Is there a gap in a qutrit chain with the moves 01 ↔ 10 and 12 ↔ 21?

Each site of an infinite chain has the states |0⟩, |1⟩, |2⟩, and H = Σhᵢ, where hᵢ acts on 2 consecutive sites as P₁ + P₂ + (1/2)P₃, with orthogonal projectors on
P₁: |01⟩ + |10⟩
P₂: 2|12⟩ − |21⟩
P₃: |22⟩
Bound Δ, the infimum of the positive spectrum over all finite defects and domain walls between zero-energy states.

All bounds are rounded outwards (lower ones down, upper ones up).

The moves conserve the counts N(1) and N(2). Up to period 3, the repeating patterns on which no term acts are 0, 1, 02 and 002.

On 3 sites, h₁+h₂ splits the strings on which it acts into connected classes:
001 010 100 (and 1 more with this spectrum): [[1,1,0], [1,2,1], [0,1,1]]/2, eigenvalues 0, 1/2, 3/2
012 021 102: [[13,−4,5], [−4,2,0], [5,0,5]]/10, characteristic polynomial x(5x² − 10x + 3), eigenvalues 0, (5 − √10)/5, (5 + √10)/5
022 (and 1 more with this spectrum): 1/2
112 121 211: [[4,−2,0], [−2,5,−2], [0,−2,1]]/5, eigenvalues 0, 3/5, 7/5
120 201 210: [[8,0,−4], [0,5,5], [−4,5,7]]/10, characteristic polynomial x(10x² − 20x + 9), eigenvalues 0, (10 − √10)/10, (10 + √10)/10
122 212 221: [[13,−4,0], [−4,10,−4], [0,−4,7]]/10, characteristic polynomial (x − 1)(100x² − 200x + 59), eigenvalues (10 − √41)/10, 1, (10 + √41)/10
222: 1

Lower bounds. Let εₘ be the least nonzero level of m consecutive terms with open ends. Terms more than 1 apart commute, so their products are ≥ 0, and ‖h‖ ≤ 1. Squaring the block and adding its translates, as Knabe did, then gives Δ ≥ (mεₘ − 1)/(m − 1), which no length below makes positive. A semidefinite program also looks for a γ for which H² − γH splits into positive m-term pieces and positive distant products, so Δ ≥ γ.
m | largest matrix | εₘ ≥ | in the class of | unknowns in the program | γ | seconds
2 | 3 | 0.3596 | 122 | 3 | none | 0.03
3 | 6 | 0.1937 | 0012 | 24 | none | 0.06
4 | 10 | 0.1224 | 00012 | 146 | none | 0.1
5 | 20 | 0.0823 | 000112 | – | not run | 0.1
6 | 35 | 0.0591 | 0000112 | – | not run | 0.3
7 | 70 | 0.0442 | 00001112 | – | not run | 0.7

Upper bounds. H maps a finite defect in such patterns only to other shapes and positions of it, and any positive level among these is at least Δ (z is the Bloch phase per step, tried at ±1). A search of hundreds of defects for low levels gave these examples:
- …111 2 111… only hops, in steps of 1. On it 5H = 5 − 2z − 2z⁻¹. At z = 1 this is 1/5.
- …0202 1 0202… and …2020 1 2020… form a closed class, which travels in steps of 2. On it 10H = [[7,−4+5z⁻¹], [−4+5z,13]]. At z = −1 the lowest level is (10 − 3√10)/10 ≤ 0.05132.
- …000 1 000… only hops, in steps of 1. On it 2H = 2 + z + z⁻¹. Its rank is 0 at z = −1 but 1 at z = 1. So a band rises continuously from zero, as about 0.50 times the squared change in wave number.

Hence Δ = 0, and no block of any length could give a positive bound.